CN¹¹⁺ at a bond length of 0.14: a two-sided bound from Temple's inequality, with a James–Coolidge function

Electrons 1 and 2 move around two fixed nuclei on the z axis: A, of charge 7, at z = −0.07, and B, of charge 6, at z = 0.07. Electron 1's distances from them are a₁ and b₁, electron 2's are a₂ and b₂, u is the distance between the electrons, and ∇ acts on the coordinates of both. E is the ground-state energy. In atomic units, without the constant Coulomb energy between A and B,
  H = −∇²/2 + V, with V = −7/a₁ − 7/a₂ − 6/b₁ − 6/b₂ + 1/u.
The task is to bound E from both sides, without a basis set. Proved bounds are rounded outwards at each step, starting from unrounded values, and the window comes from the printed bounds.

Use the prolate spheroidal coordinates λ₁ = (a₁ + b₁)/0.14 and μ₁ = (a₁ − b₁)/0.14, let p₁ = λ₁² − μ₁², and likewise for electron 2, so that V = 1/u − 1300λ₁/(7p₁) − 1300λ₂/(7p₂) + 100μ₁/(7p₁) + 100μ₂/(7p₂). The ground state is unique and positive, so it is a function of λ₁, μ₁, λ₂, μ₂ and u that is symmetric in 1 and 2. With Δ = ∇²,
  |∇λ₁|² = 10000(λ₁² − 1)/(49p₁), |∇μ₁|² = 10000(1 − μ₁²)/(49p₁), |∇u|² = 2, Δλ₁ = 20000λ₁/(49p₁), Δμ₁ = −20000μ₁/(49p₁), Δu = 4/u,
  ∇λ₁·∇u = (λ₁(p₁ − λ₂² − μ₂² + 10000u²/49) + 2λ₂μ₁μ₂)/(2up₁),
  ∇μ₁·∇u = −(μ₁(−p₁ − λ₂² − μ₂² + 10000u²/49) + 2λ₁λ₂μ₂)/(2up₁),
and likewise with 1 and 2 exchanged. The other products of gradients are 0.

Let E₁ be the next level among states of this form. On these states (H − E)(H − E₁) ≥ 0, as no level lies between. For a trial state with mean ⟨H⟩ < E₁ and variance σ² = ⟨H²⟩ − ⟨H⟩², that gives
  ⟨H⟩ − σ²/(E₁ − ⟨H⟩) ≤ E ≤ ⟨H⟩ (Temple's inequality).
E₁ may be replaced by a proved lower bound that is still above ⟨H⟩, but not by a variational estimate, which is too high. So first bound E₁ from below.

Leaving out the repulsion can only lower each level, and leaves sums of two orbital energies. The two orbitals have opposite angular momenta about the axis, and a larger angular momentum costs more. The lowest such state of this form is 1σ², and every other is at least as high as 1σ2σ or 1π².

To bound the orbital energies from below, let T = (k² − ∇²)/2 for one electron, and let −U be its attraction to the nuclei. By the Birman–Schwinger principle, it has as many levels below −k²/2 as kT⁻¹U has eigenvalues above k. For one nucleus of charge Z, that operator's eigenvalues are Z/n, and its eigenfunctions are the Sturmians of shell n, which are hydrogen-like orbitals that all have the exponent k. Keep the shells n ≤ N on each nucleus, and raise its other eigenvalues to Z/(N + 1). The result is the constant 13/(N + 1) plus an operator of finite rank, whose eigenvalues come from the Sturmians' overlaps, such as (1 + kR) exp(−kR) for two 1s Sturmians a distance R apart. Solving for k, separately for each parity in x and y, gives these lower bounds:
  orbital | N = 1 | N = 2 | N = 3
  1σ | −65.79 | −64.08 | −63.74
  2σ | −27.35 | −24.10 | −23.67
  1π | −21.14 | −20.33 | −20.24
Those for N = 3 were verified in interval arithmetic. They give −87.41 for 1σ2σ and −40.48 for 1π², which proves E₁ ≥ −87.41.

Now take ψ = P exp(−S), with P a polynomial and S = α(λ₁ + λ₂) + β(μ₁ + μ₂). Then
  Hψ = (WP + ∇S·∇P − ΔP/2) exp(−S), with W = V + ΔS/2 − |∇S|²/2.
If every term of P has a factor 1 + u/2 or u², the pole 1/u cancels. The variance is the mean square of Hψ/ψ − ⟨H⟩, the deviation of the local energy. The tables of regions show where that is large, but do not steer the search. Each round screens the unused terms in a fixed list of 46, with rough integrals and exponents. It shortlists the three that look best and, at random, up to three that look poorer, optimizes these more accurately, and keeps whichever gives the least σ². From round 4 on, it also keeps the runner-up, not counting near-ties, if that cuts σ² by a further 12% or so. For each state that is kept, P is optimized again after S is rounded. These rounds are only computed, and the last state is then treated rigorously.

Start with S = 0.75(λ₁ + λ₂) + 0.09(μ₁ + μ₂) and P = 1 + u/2.
Then ⟨H⟩ ≈ −120.4 and σ² ≈ 220. Temple's correction is about 220/33 ≈ 6.7.

Round 1. Of five regions, which may overlap, these have the largest shares of the variance:
  region | probability | share of σ² | mean deviation there
  u < 0.1 | 9% | 21% | 1
  an electron within 0.05 of a nucleus | 15% | 65% | −11
  μ₁μ₂ > 0.4 | 9% | 22% | −14
With the parameters that minimize σ² for each shortlisted term:
  term | its coefficient | ⟨H⟩ | σ²
  (1 + u/2)(μ₁² + μ₂²) | 0.11 | −120.76 | 8.96
  (1 + u/2)(λ₁μ₁² + λ₂μ₂²) | 0.088 | −120.58 | 47.8
  (1 + u/2)(λ₁μ₂² + λ₂μ₁²) | 0.033 | −120.70 | 50.9
  u²(μ₁ + μ₂) | no gain (meaning under about 1%)
Keep (1 + u/2)(μ₁² + μ₂²). Rounded, S = 0.73(λ₁ + λ₂) + 0.07(μ₁ + μ₂) and P = (1 + u/2)(1 + 0.11(μ₁² + μ₂²)).
Then ⟨H⟩ ≈ −120.75 and σ² ≈ 9.3. Temple's correction is about 9.3/33 ≈ 0.28.

Round 2. Of five regions, which may overlap, these have the largest shares of the variance:
  region | probability | share of σ² | mean deviation there
  u < 0.1 | 9% | 24% | −3
  an electron within 0.05 of a nucleus | 15% | 28% | 0.7
  μ₁μ₂ > 0.4 | 10% | 17% | −1.7
With the parameters that minimize σ² for each shortlisted term:
  term | its coefficient | ⟨H⟩ | σ²
  u² | −0.68 | −120.81 | 3.86
  (1 + u/2)(λ₁λ₂μ₁ + λ₁λ₂μ₂) | no gain
  u²(λ₁ + λ₂) | −0.071 | −120.80 | 5.55
  (1 + u/2)(λ₁² + λ₂²) | −0.0047 | −120.79 | 5.89
Keep u². Rounded, S = 0.722(λ₁ + λ₂) + 0.074(μ₁ + μ₂) and P = (1 + u/2)(1 + 0.11(μ₁² + μ₂²)) − 0.7u².
Then ⟨H⟩ ≈ −120.81 and σ² ≈ 4.0. Temple's correction is about 4.0/33 ≈ 0.12.

Round 3. Of five regions, which may overlap, these have the largest shares of the variance:
  region | probability | share of σ² | mean deviation there
  u < 0.1 | 9% | 19% | −1.1
  an electron within 0.05 of a nucleus | 16% | 45% | 0.7
  μ₁μ₂ > 0.4 | 11% | 21% | 0.3
With the parameters that minimize σ² for each shortlisted term:
  term | its coefficient | ⟨H⟩ | σ²
  (1 + u/2)(λ₁² + λ₂²) | −0.0026 | −120.82 | 3.10
  (1 + u/2)(λ₁³ + λ₂³) | −0.00021 | −120.81 | 3.53
  (1 + u/2)(λ₁²μ₂ + λ₂²μ₁) | no gain
  (1 + u/2)(μ₁²μ₂ + μ₁μ₂²) | no gain
  μ₁μ₂u² | −0.13 | −120.81 | 3.69
  u²(λ₁²μ₂ + λ₂²μ₁) | no gain
Keep (1 + u/2)(λ₁² + λ₂²). Rounded, S = 0.714(λ₁ + λ₂) + 0.074(μ₁ + μ₂) and P = (1 + u/2)(1 + 0.106(μ₁² + μ₂²) − 0.003(λ₁² + λ₂²)) − 0.5u².
Then ⟨H⟩ ≈ −120.82 and σ² ≈ 3.1. Temple's correction is about 3.1/33 ≈ 0.094.

Round 4. Of five regions, which may overlap, these have the largest shares of the variance:
  region | probability | share of σ² | mean deviation there
  u < 0.1 | 9% | 23% | −1.5
  an electron within 0.05 of a nucleus | 16% | 48% | 0.3
  μ₁μ₂ > 0.4 | 11% | 23% | −0.3
With the parameters that minimize σ² for each shortlisted term:
  term | its coefficient | ⟨H⟩ | σ²
  u²(λ₁ + λ₂) | 0.054 | −120.82 | 2.61
  u³ | 0.76 | −120.82 | 2.57
  (1 + u/2)(λ₁ + λ₂) | 0.068 | −120.82 | 2.11
  u³(λ₁μ₂ + λ₂μ₁) | no gain
  u²(λ₁² + λ₂²) | 0.0070 | −120.82 | 2.57
The table's best two together give σ² ≈ 1.72.
Keep (1 + u/2)(λ₁ + λ₂) and u²(λ₁² + λ₂²). Rounded, S = 0.756(λ₁ + λ₂) + 0.073(μ₁ + μ₂) and P = (1 + u/2)(1 + 0.13(μ₁² + μ₂²) − 0.007(λ₁² + λ₂²) + 0.067(λ₁ + λ₂)) − 0.9u² + 0.009u²(λ₁² + λ₂²).
Then ⟨H⟩ ≈ −120.82 and σ² ≈ 1.7. Temple's correction is about 1.7/33 ≈ 0.052.

Round 5. Of five regions, which may overlap, these have the largest shares of the variance:
  region | probability | share of σ² | mean deviation there
  u < 0.1 | 9% | 22% | −0.8
  an electron within 0.05 of a nucleus | 16% | 44% | −0.1
  μ₁μ₂ > 0.4 | 11% | 24% | −0.2
With the parameters that minimize σ² for each shortlisted term:
  term | its coefficient | ⟨H⟩ | σ²
  u²(λ₁μ₁² + λ₂μ₂²) | no gain
  (1 + u/2)(λ₁²λ₂ + λ₁λ₂²) | −0.00029 | −120.82 | 1.57
  (1 + u/2)(μ₁ + μ₂) | −0.016 | −120.82 | 1.68
  (1 + u/2)(λ₁³ + λ₂³) | 0.00098 | −120.82 | 1.37
  μ₁μ₂u² | −0.18 | −120.82 | 1.55
  u⁴(μ₁ + μ₂) | no gain
Keep (1 + u/2)(λ₁³ + λ₂³). Rounded, S = 0.751(λ₁ + λ₂) + 0.074(μ₁ + μ₂) and P = (1 + u/2)(1 + 0.13(μ₁² + μ₂²) − 0.014(λ₁² + λ₂²) + 0.074(λ₁ + λ₂) + 0.001(λ₁³ + λ₂³)) − 0.8u² + 0.004u²(λ₁² + λ₂²).
Then ⟨H⟩ ≈ −120.82 and σ² ≈ 1.4. Temple's correction is about 1.4/33 ≈ 0.042.

Round 6. With the parameters that minimize σ² for each shortlisted term:
  term | its coefficient | ⟨H⟩ | σ²
  u⁴ | 1.3 | −120.82 | 1.24
  (1 + u/2)(λ₁μ₂ + λ₂μ₁) | no gain
  μ₁μ₂u² | −0.17 | −120.82 | 1.21
  u²(λ₁μ₂² + λ₂μ₁²) | no gain
  u²(λ₁μ₁ + λ₂μ₂) | no gain
  u³ | 1.6 | −120.82 | 1.04
Keep u³. Rounded, S = 0.753(λ₁ + λ₂) + 0.074(μ₁ + μ₂) and P = (1 + u/2)(1 + 0.13(μ₁² + μ₂²) − 0.016(λ₁² + λ₂²) + 0.082(λ₁ + λ₂) + 0.0014(λ₁³ + λ₂³)) − 1.2u² − 0.012u²(λ₁² + λ₂²) + 1.6u³.
Then ⟨H⟩ ≈ −120.82 and σ² ≈ 1.1. Temple's correction is about 1.1/33 ≈ 0.033.

Round 7. Of five regions, which may overlap, these have the largest shares of the variance:
  region | probability | share of σ² | mean deviation there
  u < 0.1 | 9% | 22% | within ±0.05
  an electron within 0.05 of a nucleus | 16% | 52% | −0.2
  μ₁μ₂ > 0.4 | 11% | 28% | −0.1
With the parameters that minimize σ² for each shortlisted term:
  term | its coefficient | ⟨H⟩ | σ²
  u²(λ₁μ₁ + λ₂μ₂) | no gain
  u²(μ₁³ + μ₂³) | 0.031 | −120.824 | 1.00
  u³(λ₁μ₁ + λ₂μ₂) | no gain
  (1 + u/2)(μ₁³ + μ₂³) | 0.0031 | −120.824 | 0.936
  μ₁μ₂u³ | no gain
  μ₁μ₂u² | −0.091 | −120.824 | 1.00
Keep (1 + u/2)(μ₁³ + μ₂³). Rounded, S = 0.754(λ₁ + λ₂) + 0.077(μ₁ + μ₂) and P = (1 + u/2)(1 + 0.13(μ₁² + μ₂²) − 0.016(λ₁² + λ₂²) + 0.083(λ₁ + λ₂) + 0.0014(λ₁³ + λ₂³) + 0.003(μ₁³ + μ₂³)) − 1.2u² − 0.012u²(λ₁² + λ₂²) + 1.6u³.
Then ⟨H⟩ ≈ −120.824 and σ² ≈ 0.96. Temple's correction is about 0.96/33 ≈ 0.029.

Round 8. With the parameters that minimize σ² for each shortlisted term:
  term | its coefficient | ⟨H⟩ | σ²
  (1 + u/2)(μ₁²μ₂ + μ₁μ₂²) | no gain
  u³(μ₁ + μ₂) | no gain
  μ₁μ₂u² | −0.091 | −120.824 | 0.894
  u²(μ₁ + μ₂) | no gain
Two more, within 2% of the best, are left out of the table.
Keep μ₁μ₂u². Rounded, S = 0.756(λ₁ + λ₂) + 0.077(μ₁ + μ₂) and P = (1 + u/2)(1 + 0.132(μ₁² + μ₂²) − 0.016(λ₁² + λ₂²) + 0.086(λ₁ + λ₂) + 0.0014(λ₁³ + λ₂³) + 0.003(μ₁³ + μ₂³)) − 1.2u² − 0.01u²(λ₁² + λ₂²) + 1.4u³ − 0.09μ₁μ₂u².
Then ⟨H⟩ ≈ −120.824 and σ² ≈ 0.91. Temple's correction is about 0.91/33 ≈ 0.028.

Round 9. Of five regions, which may overlap, these have the largest shares of the variance:
  region | probability | share of σ² | mean deviation there
  u < 0.1 | 9% | 24% | within ±0.05
  an electron within 0.05 of a nucleus | 16% | 51% | within ±0.05
  μ₁μ₂ > 0.4 | 11% | 32% | −0.1
With the parameters that minimize σ² for each shortlisted term:
  term | its coefficient | ⟨H⟩ | σ²
  u²(μ₁²μ₂ + μ₁μ₂²) | no gain
  λ₁λ₂u² | no gain
  (1 + u/2)(λ₁μ₂² + λ₂μ₁²) | 0.0027 | −120.824 | 0.845
Two more, within 2% of the best, are left out of the table.
Keep (1 + u/2)(λ₁μ₂² + λ₂μ₁²). Rounded, S = 0.771(λ₁ + λ₂) + 0.077(μ₁ + μ₂) and P = (1 + u/2)(1 + 0.134(μ₁² + μ₂²) − 0.016(λ₁² + λ₂²) + 0.11(λ₁ + λ₂) + 0.0015(λ₁³ + λ₂³) + 0.003(μ₁³ + μ₂³) + 0.003(λ₁μ₂² + λ₂μ₁²)) − 1.3u² − 0.011u²(λ₁² + λ₂²) + 1.5u³ − 0.11μ₁μ₂u².
Then ⟨H⟩ ≈ −120.824 and σ² ≈ 0.88. Temple's correction is about 0.88/33 ≈ 0.027.

Round 10. With the parameters that minimize σ² for each shortlisted term:
  term | its coefficient | ⟨H⟩ | σ²
  μ₁μ₂u³ | 0.60 | −120.824 | 0.796
  u²(λ₁ + λ₂) | 0.14 | −120.825 | 0.750
  u²(λ₁²μ₁ + λ₂²μ₂) | no gain
  u²(μ₁² + μ₂²) | −0.090 | −120.824 | 0.789
  u³(λ₁μ₂ + λ₂μ₁) | no gain
Keep u²(λ₁ + λ₂). Rounded, S = 0.784(λ₁ + λ₂) + 0.077(μ₁ + μ₂) and P = (1 + u/2)(1 + 0.138(μ₁² + μ₂²) − 0.019(λ₁² + λ₂²) + 0.136(λ₁ + λ₂) + 0.0019(λ₁³ + λ₂³) + 0.004(μ₁³ + μ₂³) + 0.005(λ₁μ₂² + λ₂μ₁²)) − 1.7u² − 0.026u²(λ₁² + λ₂²) + u³ − 0.2μ₁μ₂u² + 0.14u²(λ₁ + λ₂).
Then ⟨H⟩ ≈ −120.825 and σ² ≈ 0.77. Temple's correction is about 0.77/33 ≈ 0.023.

Round 11. Of five regions, which may overlap, these have the largest shares of the variance:
  region | probability | share of σ² | mean deviation there
  u < 0.1 | 9% | 25% | within ±0.05
  an electron within 0.05 of a nucleus | 16% | 53% | 0.1
  μ₁μ₂ > 0.4 | 11% | 30% | −0.3
With the parameters that minimize σ² for each shortlisted term:
  term | its coefficient | ⟨H⟩ | σ²
  u²(λ₁μ₁μ₂ + λ₂μ₁μ₂) | 0.045 | −120.825 | 0.707
  u²(μ₁³ + μ₂³) | no gain
  (1 + u/2)(λ₁μ₁² + λ₂μ₂²) | 0.0054 | −120.825 | 0.687
  (1 + u/2)(λ₁²μ₁ + λ₂²μ₂) | no gain
One more, within 2% of the best, is left out of the table.
Keep (1 + u/2)(λ₁μ₁² + λ₂μ₂²). Rounded, S = 0.79(λ₁ + λ₂) + 0.077(μ₁ + μ₂) and P = (1 + u/2)(1 + 0.133(μ₁² + μ₂²) − 0.019(λ₁² + λ₂²) + 0.144(λ₁ + λ₂) + 0.002(λ₁³ + λ₂³) + 0.004(μ₁³ + μ₂³) + 0.006(λ₁μ₂² + λ₂μ₁²) + 0.005(λ₁μ₁² + λ₂μ₂²)) − 1.8u² − 0.028u²(λ₁² + λ₂²) + u³ − 0.2μ₁μ₂u² + 0.16u²(λ₁ + λ₂).
Then ⟨H⟩ ≈ −120.825 and σ² ≈ 0.71. Temple's correction is about 0.71/33 ≈ 0.022.
One more round still finds a gain, but only 11 rounds were planned, so stop here.

For the last state kept, Neumann's expansion of 1/u reduces the integrals to one dimension, where they were enclosed in interval arithmetic. One term of (Hψ)² has a factor 1/u², which that expansion can't treat. It is the square of a vector's component along the line between the electrons, and where they are close it was bounded by the whole vector's square, which adds a little to the variance. The result is ⟨H⟩ ≈ −120.82455 and σ² ≤ 0.714. Temple's correction is at most 0.714/33.4 ≤ 0.0214, which proves −120.8460 ≤ E ≤ −120.8245, a window of 0.022.